Pair creation of bosons on a triangle

The a are boson annihilation operators. Enclose the lowest eigenvalue E₀ of
  (a) H = 7a₁†a₁ + 7a₂†a₂ + 10a₃†a₃ + (2a₁a₂ + a₁a₃ + 2a₂a₃ + h.c.)
  (b) H = 7a₁†a₁ + 6a₂†a₂ + 7a₃†a₃ + (a₁a₂ + a₁a₃ + a₂a₃ + h.c.)
  (c) H = 4a₁†a₁ + 4a₂†a₂ + 4a₃†a₃ + (a₁a₂ + a₁a₃ + a₂a₃ + h.c.)

Bounds are rounded outwards (lower ones down, upper ones up). Percentages come from the rounded numbers as printed.

(a) Write |A|² for A†A, and share each pair term between the squares of its two sites:
  |12a₁ + 2a₂† + a₃†|² = 5 + 144a₁†a₁ + 4a₂†a₂ + a₃†a₃ + (24a₁a₂ + 12a₁a₃ + 2a₃†a₂ + h.c.)
  |a₁† + 6a₂ + a₃†|² = 2 + a₁†a₁ + 36a₂†a₂ + a₃†a₃ + (6a₁a₂ + a₃†a₁ + 6a₂a₃ + h.c.)
  |a₁† + 2a₂† + 18a₃|² = 5 + a₁†a₁ + 4a₂†a₂ + 324a₃†a₃ + (2a₂†a₁ + 18a₁a₃ + 36a₂a₃ + h.c.)
Subtracting these from H with weights 1/24, 1/6, 1/36 leaves R, where
  72R = −49 + 58a₁†a₁ + 52a₂†a₂ + 57a₃†a₃ − (4a₂†a₁ + 12a₃†a₁ + 6a₃†a₂ + h.c.).
Its quadratic part is diagonally dominant, hence nonnegative, so E₀ ≥ −49/72 ≥ −0.6806.

For an upper bound, take (16 − 2a₁†a₂† − a₁†a₃† − 2a₂†a₃†)|0⟩. With amplitudes v₀ and vᵢⱼ, pair couplings g and frequencies ω, the energy is 2v₀Σ gᵢⱼvᵢⱼ + Σ (ωᵢ + ωⱼ)vᵢⱼ² over the squared norm. So ⟨H⟩ = [32·(−9) + 14·4 + 17 + 17·4]/265 = −147/265 ≤ −0.5547.

Hence −0.6806 ≤ E₀ ≤ −0.5547, a gap of 23% of the trial energy's depth below the vacuum (at 0). Numerically (uncertified) E₀ ≈ −0.6038, so the lower bound has 61% of the slack.

(b) Take
  |12a₁ + a₂† + a₃†|² = 2 + 144a₁†a₁ + a₂†a₂ + a₃†a₃ + (12a₁a₂ + 12a₁a₃ + a₃†a₂ + h.c.)
  |a₁† + 10a₂ + a₃†|² = 2 + a₁†a₁ + 100a₂†a₂ + a₃†a₃ + (10a₁a₂ + a₃†a₁ + 10a₂a₃ + h.c.)
  |a₁† + a₂† + 12a₃|² = 2 + a₁†a₁ + a₂†a₂ + 144a₃†a₃ + (a₂†a₁ + 12a₁a₃ + 12a₂a₃ + h.c.)
Subtracting these from H with weights 1/24, 1/20, 1/24 leaves R, where
  120R = −32 + 109a₁†a₁ + 110a₂†a₂ + 109a₃†a₃ − (5a₂†a₁ + 6a₃†a₁ + 5a₃†a₂ + h.c.).
Its quadratic part is diagonally dominant, hence nonnegative, so E₀ ≥ −4/15 ≥ −0.2667.

For an upper bound, take (13 − a₁†a₂† − a₁†a₃† − a₂†a₃†)|0⟩. So ⟨H⟩ = [26·(−3) + 13 + 14 + 13]/172 = −19/86 ≤ −0.2209.

Hence −0.2667 ≤ E₀ ≤ −0.2209, a gap of 21% of the trial energy's depth below the vacuum (at 0). Numerically E₀ ≈ −0.2293, so the lower bound has 82% of the slack.

(c) Take
  |6a₁ + a₂† + a₃†|² = 2 + 36a₁†a₁ + a₂†a₂ + a₃†a₃ + (6a₁a₂ + 6a₁a₃ + a₃†a₂ + h.c.)
  |a₁† + 6a₂ + a₃†|² = 2 + a₁†a₁ + 36a₂†a₂ + a₃†a₃ + (6a₁a₂ + a₃†a₁ + 6a₂a₃ + h.c.)
  |a₁† + a₂† + 6a₃|² = 2 + a₁†a₁ + a₂†a₂ + 36a₃†a₃ + (a₂†a₁ + 6a₁a₃ + 6a₂a₃ + h.c.)
Subtracting these from H with weights 1/12, 1/12, 1/12 leaves R, where
  12R = −6 + 10a₁†a₁ + 10a₂†a₂ + 10a₃†a₃ − (a₂†a₁ + a₃†a₁ + a₃†a₂ + h.c.).
Its quadratic part is diagonally dominant, hence nonnegative, so E₀ ≥ −1/2 = −0.5.

For an upper bound, take (8 − a₁†a₂† − a₁†a₃† − a₂†a₃†)|0⟩. So ⟨H⟩ = [16·(−3) + 8 + 8 + 8]/67 = −24/67 ≤ −0.3582.

Hence −0.5 ≤ E₀ ≤ −0.3582, a gap of 40% of the trial energy's depth below the vacuum (at 0). Numerically E₀ ≈ −0.3950, so the lower bound has 74% of the slack.